Making a bootstrap see the offset charge of a loop of three Josephson junctions

Superconducting islands 1 and 2 and the ground, 0, are joined by the junctions 1–0, 1–2 (area 0.5) and 2–0. A junction of the default area, 1, has capacitance C and Josephson energy 0.5, in units of e²/2C. A further capacitance C joins each of 1–0 and 2–0. H = 4(n − g)ᵀc⁻¹(n − g) + V, where c is the capacitance matrix in units of C, nⱼ = −i ∂/∂φⱼ counts Cooper pairs, with no cut-off, the offset charges are g = (0.5, 0.75), and
  V = −0.5 cos φ₁ − 0.5 cos φ₂ − 0.25 cos(φ₁ − φ₂).
Bound the ground energy E₀.

Bounds, including those on the charging energy, ε and the shift, are rounded outwards (lower ones down, upper ones up). Gaps and percentages come from the printed numbers.

Here c = [2.5, −0.5; −0.5, 2.5], so the charging energy at g = 0 is (5n₁² + 2n₁n₂ + 5n₂²)/3. With the offsets it is (80n₁² + 32n₁n₂ + 80n₂² − 104n₁ − 136n₂ + 77)/48. With uⱼ = exp(iφⱼ), n − g has the same commutators as n, so squares alone can't prove more than the ground energy at g = 0. But charges are integers, which makes each of these products P nonnegative:
  n₁(n₁ − 1), n₂(n₂ − 1), (n₁ + n₂ − 1)(n₁ + n₂ − 2), (n₁ − n₂)(n₁ − n₂ + 1)

Subtracting
  1.1n₁(n₁ − 1) + 0.4n₂(n₂ − 1)
leaves the charging energy (136n₁² + 160n₁n₂ + 304n₂² − 256n₁ − 584n₂ + 385)/240, which is at least 0.3406 for all real n. Its offset can only raise the energy, so E₀ ≥ 0.3406 + min ε, where ε is the local energy of any exp F under (17n₁² + 20n₁n₂ + 38n₂²)/30 + V. Take
  F = 0.54 cos φ₁ + 0.27 cos φ₂ + 0.19 cos(φ₁ − φ₂)
  ∂₁F = −0.54 sin φ₁ − 0.19 sin(φ₁ − φ₂)
  ∂₂F = −0.27 sin φ₂ + 0.19 sin(φ₁ − φ₂)
  ε = (−89909 − 145128 cos φ₁ − 109164 cos φ₂ + 49572 cos 2φ₁ + 29160 cos(φ₁ + φ₂) − 46160 cos(φ₁ − φ₂) + 27702 cos 2φ₂ + 14364 cos(2φ₁ − φ₂) + 28728 cos(φ₁ − 2φ₂) + 12635 cos(2φ₁ − 2φ₂))/600000
A sum of squares proves ε ≥ −0.48, so E₀ ≥ −0.1394. On the charge states (0, 0), (0, 1), (0, 2), (1, 0), (1, 1),
  H = [77/48, −0.25, 0, −0.25, 0; −0.25, 0.4375, −0.25, −0.125, −0.25; 0, −0.25, 125/48, 0, −0.125; −0.25, −0.125, 0, 53/48, −0.25; 0, −0.25, −0.125, −0.25, 29/48],
and the vector (0.23, 1, 0.14, 0.37, 0.74) gives E₀ ≤ 0.116.

Level L imposes ⟨O†O⟩ ≥ 0 on products of up to L of V's exponentials, or up to L − 1 and one charge, and ⟨O†PO⟩ ≥ 0 on products of up to L − 1. The duals are checked exactly. The gap is the distance to the best upper bound, relative to the shift E₀(g) − E₀(0) ≈ 0.255.

L | free moments | lower bound without P | with P | gap | seconds
1 | 20 | −0.31 | −0.138 | 0.84 | 0.02
2 | 98 | −0.1827 | 0.0671 | 0.035 | 0.3
3 | 248 | −0.17853 | 0.07584 | 0.0010 | 7

A trial state with all |nⱼ| ≤ 15 gives E₀ ≤ 0.07610. At g = 0, the last bound without P and a similar trial state put E₀(0) in [−0.17853, −0.17844], so the shift lies in [0.25428, 0.25463]. At level 2 the heaviest term with P is about 1.1 O†PO, with P = n₁(n₁ − 1) and O ≈ 1 − 0.1u₁ − 0.1u₂ + 0.1u₂⁻¹ − 0.1u₁⁻¹, rounded to tenths and without any smaller terms.

kept at level 2 (selected cases) | lower bound | part of the full gain
no P | −0.1827 | 0%
only ⟨P⟩ ≥ 0 | −0.0248 | 63.2%
only single islands' P | 0.0646 | 99.0%
only P = n₁(n₁ − 1) | 0.0070 | 75.9%
only P = n₂(n₂ − 1) | −0.1101 | 29.1%
only P = (n₁ + n₂ − 1)(n₁ + n₂ − 2) | −0.1398 | 17.2%
everything | 0.0671 | 100%

The last optimum without P has ⟨n⟩ = g, and its least ⟨P⟩ is ⟨n₁(n₁ − 1)⟩ = −0.19, which no integer charge allows.

As the first offset varies, with the products P shifted to follow it:

g₁ | E₀, from level 2 and a trial state
0 | [−0.1088, −0.1015]
0.2 | [−0.0800, −0.0716]
0.4 | [0.0254, 0.0339]
0.6 | [0.0613, 0.0701]
0.8 | [−0.046, −0.035]